Seven impenetrable particles of unequal masses

Point particles of masses 1, 1, 1, 1, 4, 4 and 1 keep that order in a hard box of length 1. H = −Σ(1/mᵢ)∂ᵢ², and ψ vanishes at every contact, so this is a billiard in a 7-simplex. Bound its ground energy E, in units of π².

Bounds are rounded outwards (lower ones down, upper ones up). Percentages come from the printed bounds.

Equal masses m are free fermions with E = 140/m, and adding mass lowers E, so 35 ≤ E ≤ 140.

Let s₀, …, s₇ be the gaps. Their product φ is positive, and its local energy Hφ/φ, whose minimum is a lower bound (Barta), is 2/(s₀s₁) + 2/(s₁s₂) + 2/(s₂s₃) + 2/(s₃s₄) + 1/(2s₄s₅) + 1/(2s₅s₆) + 2/(s₆s₇). Apply AM–GM with the weights (7, 5, 5, 6, 3, 3, 8)/37. The resulting monomial is least at s = (7, 12, 10, 11, 9, 6, 11, 8)/74, so π²E ≥ 8×37³/(5¹⁰·6¹²·7¹⁴·8¹⁶·9⁹·10¹⁰·11²²·12¹⁸)^(1/37), or E ≥ 65.34.

Dropping the kinetic energy of every (k + 1)-th particle turns it into a wall that may stand anywhere. A block between walls costs e/length², and by Hölder the blocks together cost at least (Σ∛e)³. Unequal blocks are triangles and tetrahedra, certified by finite elements. Their e and all cube roots are rounded down.

k | frozen particles | blocks' masses and e | cost
1 | 1, 3, 5, 7 | (1) 1; (1) 1; (4) 1/4 | (1 + 1 + 0.629)³ ≥ 18.17
1 | 2, 4, 6 | (1) 1; (1) 1; (4) 1/4; (1) 1 | (1 + 1 + 0.629 + 1)³ ≥ 47.79
2 | 1, 4, 7 | (1, 1) 5; (4, 4) 5/4 | (1.709 + 1.077)³ ≥ 21.62
2 | 2, 5 | (1) 1; (1, 1) 5; (4, 1) 2.812 | (1 + 1.709 + 1.411)³ ≥ 69.93
2 | 3, 6 | (1, 1) 5; (1, 4) 2.812; (1) 1 | (1.709 + 1.411 + 1)³ ≥ 69.93
3 | 1, 5 | (1, 1, 1) 14; (4, 1) 2.812 | (2.410 + 1.411)³ ≥ 55.78
3 | 2, 6 | (1) 1; (1, 1, 4) 9.474; (1) 1 | (1 + 2.115 + 1)³ ≥ 69.68
3 | 3, 7 | (1, 1) 5; (1, 4, 4) 6.327 | (1.709 + 1.849)³ ≥ 45.04
3 | 4 | (1, 1, 1) 14; (4, 4, 1) 6.327 | (2.410 + 1.849)³ ≥ 77.25

Each particle moves in k of its k + 1 rows, so E ≥ 18.17 + 47.79 ≥ 65.96, E ≥ (21.62 + 69.93 + 69.93)/2 ≥ 80.74 and E ≥ (55.78 + 69.68 + 45.04 + 77.25)/3 ≥ 82.58. From above, try Πsᵃ, with a power a for each gap.

gap | adjacent Σ1/m | a | Σ(1/m)/(2a − 1) | mean s
s₀ | 1 | 5/4 | 2/3 | 3.5/29 = 0.121
s₁ | 1 + 1 = 2 | 3/2 | 1 | 4/29 = 0.138
s₂ | 1 + 1 = 2 | 3/2 | 1 | 4/29 = 0.138
s₃ | 1 + 1 = 2 | 3/2 | 1 | 4/29 = 0.138
s₄ | 1 + 1/4 = 5/4 | 5/4 | 5/6 | 3.5/29 = 0.121
s₅ | 1/4 + 1/4 = 1/2 | 1 | 1/2 | 3/29 = 0.103
s₆ | 1/4 + 1 = 5/4 | 5/4 | 5/6 | 3.5/29 = 0.121
s₇ | 1 | 5/4 | 2/3 | 3.5/29 = 0.121

With Σ(2a + 1) = 29 and the fourth column's sum, Dirichlet's integral gives π²E ≤ 28×27×(13/2)/4. A polynomial factor improves on it:

degree | terms | E ≤ | excess over 82.58 | time
0 | 1 | 124.5 | 51% | 6 ms
1 | 8 | 123.3 | 49% | 6 ms
2 | 36 | 113.0 | 37% | 8 ms
3 | 120 | 110.4 | 34% | 30 ms

So 82.58 ≤ E ≤ 110.4, where the lower bound is that of k = 3. The last trial state has the mean gaps (0.115, 0.145, 0.146, 0.145, 0.124, 0.093, 0.120, 0.112).